Weighted Anderson clusters for the spin-3/2 Heisenberg bond-alternating chain

Each cell n ∈ ℤ has spins aₙ and bₙ of length 3/2 (ħ = 1), and

H = Σₙ [aₙ·bₙ + 0.25 bₙ·aₙ₊₁].

Bound the ground-state energy per cell, e, by sharing each coupling among its copies in a finite cluster, equally and then optimally.

Gaps and percentage ranges come from the printed, rounded bounds, and the ranges are rounded outwards (lower ends down, upper ends up).

If the translates of K add up to H, then e is at least K's lowest level. All bounds are verified and rounded outwards. On the consecutive sites a₁, b₁, a₂, equal shares give

K = a₁·b₁ + (1/4) b₁·a₂.

For total spin 3/2, with a₁ + b₁ of length 0, 1, 2 or 3, the matrix is [[−15/4, 5√3/16, 0, 0], [5√3/16, −23/8, √15/10, 0], [0, √15/10, −9/8, 3√35/80], [0, 0, 3√35/80, 3/2]]. The sectors of K begin at −(35 + 4√13)/16 ≈ −3.089 for total spin ½ (2 multiplets), −4.0184 for 3/2 (4), −2.670 for 5/2 (3), (15 − 6√13)/16 ≈ −0.415 for 7/2 (2) and 2.8125 for 9/2 (1). So e ≥ −4.019.

On the consecutive sites a₁, b₁, a₂, b₂, a₃ (written a₁…a₃), equal shares give

K = (1/2) (a₁·b₁ + a₂·b₂) + (1/8) (b₁·a₂ + b₂·a₃).

The lowest sectors of K begin at −3.640 for total spin ½ (20 multiplets), −3.9701 for 3/2 (34), −3.473 for 5/2 (36) and −2.770 for 7/2 (30). So e ≥ −3.971.

The lowest multiplet has ⟨a₁·b₁⟩ = −3.64 and ⟨a₂·b₂⟩ = −3.47; ⟨b₁·a₂⟩ = −1.31 and ⟨b₂·a₃⟩ = −2.02. To first order, moving part of a positive coupling to a copy with a higher mean raises the level. Optimizing and rounding gives

K = 0.25 a₁·b₁ + 0.75 a₂·b₂ + 0.15 b₁·a₂ + 0.1 b₂·a₃.

The lowest sectors of K begin at −3.745 for total spin ½, −3.9405 for 3/2, −3.648 for 5/2 and −3.141 for 7/2. So e ≥ −3.941.

Matrix-product states of bond dimension χ give e ≤ −3.540 (χ = 2), −3.896 (χ = 4), −3.900 (χ = 8) and −3.903 (χ = 16 to 48). For 6 of the 10 clusters tried, picked by their results, the table has the lower bound with equal shares, that level's total spin, and the bound with optimized shares. A gap is the distance to −3.903 as a fraction of |e| ≈ 3.903.

cluster | spins | states | equal shares | total spin | gap | optimized | gap | time
a₁b₁a₂ | 3 | 64 | −4.019 | 3/2 | 3.0% | −4.019 | 3.0% | 0.01 s
a₁…b₂ | 4 | 256 | −4.019 | 0 | 3.0% | −4.019 | 3.0% | 0.01 s
a₁…a₃ | 5 | 1024 | −3.971 | 3/2 | 1.7% | −3.941 | 0.97% | 0.04 s
a₁…b₃ | 6 | 4096 | −3.969 | 0 | 1.7% | −3.941 | 0.97% | 0.1 s
b₁…a₄ | 6 | 4096 | −3.959 | 0 | 1.4% | −3.941 | 0.97% | 0.2 s
a₁…a₄ | 7 | 16384 | −3.950 | 3/2 | 1.2% | −3.919 | 0.41% | 0.4 s

So −3.919 ≤ e ≤ −3.903. The lower bound comes from the row a₁…a₄, whose shares are listed below. Optimized, a₁…a₃ already beats the −3.950 of seven spins with equal shares. On b₁…a₄ optimizing gains 0.018. With the rest kept equal, reweighting aₙ·bₙ alone recovers under 0.1% of the unrounded gain; bₙ·aₙ₊₁ alone, over 99.9%.

On a₁…a₄, the rounded shares below, listed from left to right, prove e ≥ −3.919. At the optimum, some state of the lowest level gives all copies of a term one mean. The means are uncertified.

term | copies' means at equal shares | new shares | common mean at the optimum | trial state
aₙ·bₙ | −3.66, −3.57, −3.46 | 0.08, 0.5, 0.42 | −3.561 | −3.593
bₙ·aₙ₊₁ | −1.23, −1.39, −2.05 | 0.07, 0.13, 0.05 | −1.431 | −1.242

The classical energy is −2.8125, so fluctuations deepen it by 38.7 to 39.4%. Linear spin-wave theory gives −3.7326, above [−3.919, −3.903].

With coupling J on bₙ·aₙ₊₁, the cluster a₁…a₃ has these rounded best shares. The upper bounds use χ ≤ 16.

J | equal-share bound | shares of aₙ·bₙ | bₙ·aₙ₊₁ | e ≥ | e ≤
0.125 | −3.807 | 0.14, 0.86 | 0.06, 0.065 | −3.7942 | −3.7876
0.375 | −4.211 | 0.25, 0.75 | 0.25, 0.125 | −4.175 | −4.097
0.5 | −4.498 | 0.3, 0.7 | 0.3, 0.2 | −4.455 | −4.362
0.75 | −5.149 | 0.25, 0.75 | 0.5, 0.25 | −5.100 | −4.976